Free energy of the repulsive lattice gas on the king's-move lattice

The infinite king's-move lattice has a site at each integer (x,y). Bonds join sites that differ by (1,0), (0,1), (1,−1) or (1,1). Each site holds n = 0 or 1 particles. The Boltzmann weight has a factor (3/5)^(nᵢnⱼ) for each bond. Z sums these weights on a box of N sites with free boundaries. Bound p = lim (ln Z)/N, which is −βf per site.

Bounds are rounded outwards (lower ones down, upper ones up). Gaps and percentages come from the printed numbers.

Give the states 0, 1 independent probabilities (17/23, 6/23) on every site. By Gibbs–Bogoliubov, p is at least any state's entropy plus its mean log weight, here 0.5740 + 0.2722 ln(3/5), so p ≥ 0.4349.

Order the sites by y, then x, and write the weight as a product of one factor W per site, which depends on that site and on a few earlier ones, its shield. Summing over the last site turns its W into a number R(shield), and so on backwards, so each site multiplies Z by between min R and max R. Moving a positive factor from some sites in one W to their translates in another leaves p unchanged, and can make R more even. Site 0 is the origin, and its shield is the first k of 1, 2, … = (−1,0), (1,−1), (0,−1), (−1,−1), (2,−1), (−2,0), (3,−1), (−3,0), (4,−1), (−4,0), (5,−1), (−5,0).

With nothing moved, only the sites that interact with site 0 matter.
W = (3/5)^(n₀n₁ + n₀n₂ + n₀n₃ + n₀n₄), so R(0000) = 2, R(0001) = R(0010) = R(0100) = R(1000) = 1 + 3/5 = 8/5, R(0111) = R(1011) = R(1101) = R(1110) = 1 + 27/125 = 152/125, R(1111) = 1 + 81/625 = 706/625, and otherwise R = 34/25.
Hence 706/625 ≤ e^p ≤ 2, and 0.121 ≤ p ≤ 0.694.

At k = 4, move factors from 1 to 0; 2 to 0; 3 to 0; 4 to 0 and 2,3 to 0,1.
W = (3/5)^(n₀n₁ + n₀n₂ + n₀n₃ + n₀n₄) · (12/13)^(n₀ − n₁) · (6/7)^(2n₀ − n₂ − n₃) · (9/10)^(n₀ − n₄) · (21/19)^(n₀n₁ − n₂n₃), so R(0000) = 1.610, R(0001) = 1.518, R(0010) = R(0100) = 1.594, R(0011) = R(0101) = 1.581, R(0110) = 1.502, R(0111) = 1.549, R(1000) = 1.522, R(1001) = 1.204 + 0.292 = 1.496, R(1010) = R(1100) = 1.571, R(1011) = R(1101) = 1.609, R(1110) = 1.529, R(1111) = 1.482 + 0.130 = 1.612.
Hence, rounding outwards, 1.496 ≤ e^p ≤ 1.612, and 0.402 ≤ p ≤ 0.478.

Next, arbitrary moved factors are optimized for each side separately, the lower one by a local search. The upper bound is then the Markov entropy decomposition, which replaces the entropy per site by that of a site given its shield. Gaps are relative to Δ = p − 0.1823, the gain over uniformly random states, which is 0.269 at the midpoint of the best bounds.
k | shield states | p ≥ | p ≤ | gap/Δ | time
4 | 16 | 0.445 | 0.459 | 5.2% | 0.2 s
5 | 32 | 0.447 | 0.459 | 4.5% | 0.2 s
6 | 64 | 0.4499 | 0.4519 | 0.74% | 0.3 s
7 | 128 | 0.45062 | 0.45143 | 0.30% | 0.3 s
8 | 256 | 0.45099 | 0.45130 | 0.12% | 0.5 s
9 | 512 | 0.45105 | 0.45121 | 0.059% | 0.9 s
10 | 1,024 | 0.451078 | 0.451135 | 0.021% | 2 s
11 | 2,048 | 0.451099 | 0.451124 | 0.0093% | 8 s
12 | 4,096 | 0.451109 | 0.451121 | 0.0045% | 39 s

Adding (−2,0) at k = 6 divides the gap by 6.0, while adding (2,−1) at k = 5 removes 14% of it. The Bethe approximation, 0.4538, lies 1.0% of Δ above the best upper bound. At k = 9, the upper bound is 0.694 with nothing moved, 0.5041 with one-site factors, 0.45180 with pairs, 0.45122 with triples and 0.45121 with four-site factors, as with all factors.

The local distribution that attains the k = 12 upper bound has, uncertified, ⟨nᵢnⱼ⟩ = 0.056 and ⟨nᵢ⟩ = 0.267, against 0.068 and 0.261 in the product state. With an added weight w^(nᵢ) for each site, the bounds on p are these.
w | product state ≥ | k = 9 ≥ | k = 9 ≤
4/5 | 0.379 | 0.39423 | 0.39435
7/8 | 0.401 | 0.41642 | 0.41655
10/11 | 0.410 | 0.42614 | 0.42628
1 | 0.434 | 0.45105 | 0.45121
11/10 | 0.459 | 0.47693 | 0.47711
8/7 | 0.470 | 0.48759 | 0.48777
5/4 | 0.495 | 0.51319 | 0.51339